Bazley's projection for a perturbed oscillator on the line

(a) A particle on the line has H = −d²/dx² + V with V = V₀ + P, V₀ = x² and P = 6/(x² + 2) (ħ²/2m = 1). E₀ is its lowest energy. Bound E₀ from below using only matrix elements of 1/P.
(b) E₀ is its lowest energy among odd states. The rest is as in (a).

Bounds are rounded outwards (lower ones down, upper ones up). Gaps and percentages come from the rounded numbers as printed.

(a) The ground state has no node, so work among even states. By symmetry all formulas are written for x > 0.

With V₀ alone the levels are eₙ = 4n + 1, so E₀ ≥ 1. As P > 0, Cauchy–Schwarz gives P ≥ Σ|φᵢ⟩(M⁻¹)ᵢⱼ⟨φⱼ| over the first few eigenfunctions, with Mᵢⱼ = (φᵢ, φⱼ/P). This leaves all other levels unmoved. Here 1/P = x²/6 + 1/3. In units of ‖φ₀‖², integrals are averages over e^(−x²), with ⟨xⁿ⁺²⟩/⟨xⁿ⟩ = (n + 1)/2.

Start with φ₀ = e^(−x²/2):
  M₀₀ = ⟨1/3 + x²/6⟩ = 1/3 + 1/12 = 5/12
The lowest level moves to 1 + 12/5 = 17/5, which is under e₁ = 5 and so bounds E₀.

Add φ₁ = (1 − 2x²)e^(−x²/2), of energy 5 and squared norm 2:
  M₀₁ = ⟨1/3 − x²/2 − x⁴/3⟩ = 1/3 − 1/4 − 1/4 = −1/6
  M₁₁ = ⟨1/3 − 7x²/6 + 2x⁴/3 + 2x⁶/3⟩ = 1/3 − 7/12 + 1/2 + 5/4 = 3/2
On this span the operator is diag(e) + M⁻¹diag(‖φ‖²) = [[151/43, 24/43], [12/43, 275/43]]. Its characteristic equation 43E² − 426E + 959 = 0 has no root below 3.4585, which is under e₂ = 9 and so bounds E₀.

Add φ₂ = (1 − 4x² + 4x⁴/3)e^(−x²/2), of energy 9 and squared norm 8/3:
  M₀₂ = ⟨1/3 − 7x²/6 − 2x⁴/9 + 2x⁶/9⟩ = 1/3 − 7/12 − 1/6 + 5/12 = 0
  M₁₂ = ⟨1/3 − 11x²/6 + 19x⁴/9 + 2x⁶/3 − 4x⁸/9⟩ = 1/3 − 11/12 + 19/12 + 5/4 − 35/12 = −2/3
  M₂₂ = ⟨1/3 − 5x²/2 + 44x⁴/9 − 4x⁶/9 − 32x⁸/27 + 8x¹⁰/27⟩ = 1/3 − 5/4 + 11/3 − 5/6 − 70/9 + 35/4 = 26/9
On this span the operator is diag(e) + M⁻¹diag(‖φ‖²) = [[1759/499, 312/499, 96/499], [156/499, 3275/499, 240/499], [36/499, 180/499, 5007/499]]. Its characteristic equation 499E³ − 10041E² + 61865E − 114531 = 0 has no root below 3.4615, which is under e₃ = 13 and so bounds E₀.

Upper bound. Take ψ = (2 + x²)φ with φ = e^(−2x²/3), where the prefactor cancels the denominator of P. Averaging over the normalized φ², ⟨xⁿ⁺²⟩/⟨xⁿ⟩ = 3(n + 1)/8, so ⟨x²⟩ = 3/8, ⟨x⁴⟩ = 27/64 and ⟨x⁶⟩ = 405/512. Then
  norm = ⟨x⁴ + 4x² + 4⟩ = 27/64 + 3/2 + 4 = 379/64
  kinetic = ⟨16x⁶/9 + 16x⁴/9 + 4x²/9⟩ = 45/32 + 3/4 + 1/6 = 223/96
  potential = ⟨x⁶ + 4x⁴ + 10x² + 12⟩ = 405/512 + 27/16 + 15/4 + 12 = 9333/512
and E₀ ≤ (223/96 + 9333/512)/(379/64) = 31567/9096 < 3.4705.

So 3.4615 ≤ E₀ ≤ 3.4705, a gap of 0.37% of the shift that P causes (2.46). Numerically (uncertified) E₀ ≈ 3.46197. On the same scale the lower bounds 1.0000, 3.4000, 3.4585 and 3.4615 miss it by 100%, 2.5%, 0.14% and 0.019%, and the upper by 0.35%.

(b) Writing ψ = xf(|x|) makes f a radial function in 3 dimensions, with ∇²f = f″ + 2f′/x and weight x². Below, x stands for |x|.

With V₀ alone the levels are eₙ = 4n + 3, so E₀ ≥ 3. Here 1/P = x²/6 + 1/3. In units of ‖φ₀‖², integrals are averages over e^(−x²), with ⟨xⁿ⁺²⟩/⟨xⁿ⟩ = (n + 3)/2.

Start with φ₀ = e^(−x²/2):
  M₀₀ = ⟨1/3 + x²/6⟩ = 1/3 + 1/4 = 7/12
The lowest level moves to 3 + 12/7 = 33/7, which is under e₁ = 7 and so bounds E₀.

Add φ₁ = (1 − 2x²/3)e^(−x²/2), of energy 7 and squared norm 2/3:
  M₀₁ = ⟨1/3 − x²/18 − x⁴/9⟩ = 1/3 − 1/12 − 5/12 = −1/6
  M₁₁ = ⟨1/3 − 5x²/18 − 2x⁴/27 + 2x⁶/27⟩ = 1/3 − 5/12 − 5/18 + 35/36 = 11/18
On this span the operator is diag(e) + M⁻¹diag(‖φ‖²) = [[345/71, 24/71], [36/71, 581/71]]. Its characteristic equation 71E² − 926E + 2811 = 0 has no root below 4.8083, which is under e₂ = 11 and so bounds E₀.

Add φ₂ = (1 − 4x²/3 + 4x⁴/15)e^(−x²/2), of energy 11 and squared norm 8/15:
  M₀₂ = ⟨1/3 − 5x²/18 − 2x⁴/15 + 2x⁶/45⟩ = 1/3 − 5/12 − 1/2 + 7/12 = 0
  M₁₂ = ⟨1/3 − x²/2 + 7x⁴/135 + 2x⁶/15 − 4x⁸/135⟩ = 1/3 − 3/4 + 7/36 + 7/4 − 7/4 = −2/9
  M₂₂ = ⟨1/3 − 13x²/18 + 44x⁴/135 + 4x⁶/27 − 64x⁸/675 + 8x¹⁰/675⟩ = 1/3 − 13/12 + 11/9 + 35/18 − 28/5 + 77/20 = 2/3
On this span the operator is diag(e) + M⁻¹diag(‖φ‖²) = [[903/185, 72/185, 96/925], [108/185, 1547/185, 336/925], [36/185, 84/185, 11027/925]]. Its characteristic equation 925E³ − 23277E² + 183407E − 446727 = 0 has no root below 4.8159, which is under e₃ = 15 and so bounds E₀.

Upper bound. Take f = (2 + x²)φ with φ = e^(−2x²/3), where the prefactor cancels the denominator of P. Averaging over the normalized φ², ⟨xⁿ⁺²⟩/⟨xⁿ⟩ = 3(n + 3)/8, so ⟨x²⟩ = 9/8, ⟨x⁴⟩ = 135/64 and ⟨x⁶⟩ = 2835/512. Then
  norm = ⟨x⁴ + 4x² + 4⟩ = 135/64 + 9/2 + 4 = 679/64
  kinetic = ⟨16x⁶/9 + 16x⁴/9 + 4x²/9⟩ = 315/32 + 15/4 + 1/2 = 451/32
  potential = ⟨x⁶ + 4x⁴ + 10x² + 12⟩ = 2835/512 + 135/16 + 45/4 + 12 = 19059/512
and E₀ ≤ (451/32 + 19059/512)/(679/64) = 26275/5432 < 4.8371.

So 4.8159 ≤ E₀ ≤ 4.8371, a gap of 1.2% of the shift that P causes (1.82). Numerically (uncertified) E₀ ≈ 4.81741. On the same scale the lower bounds 3.0000, 4.7142, 4.8083 and 4.8159 miss it by 100%, 5.7%, 0.50% and 0.083%, and the upper by 1.1%.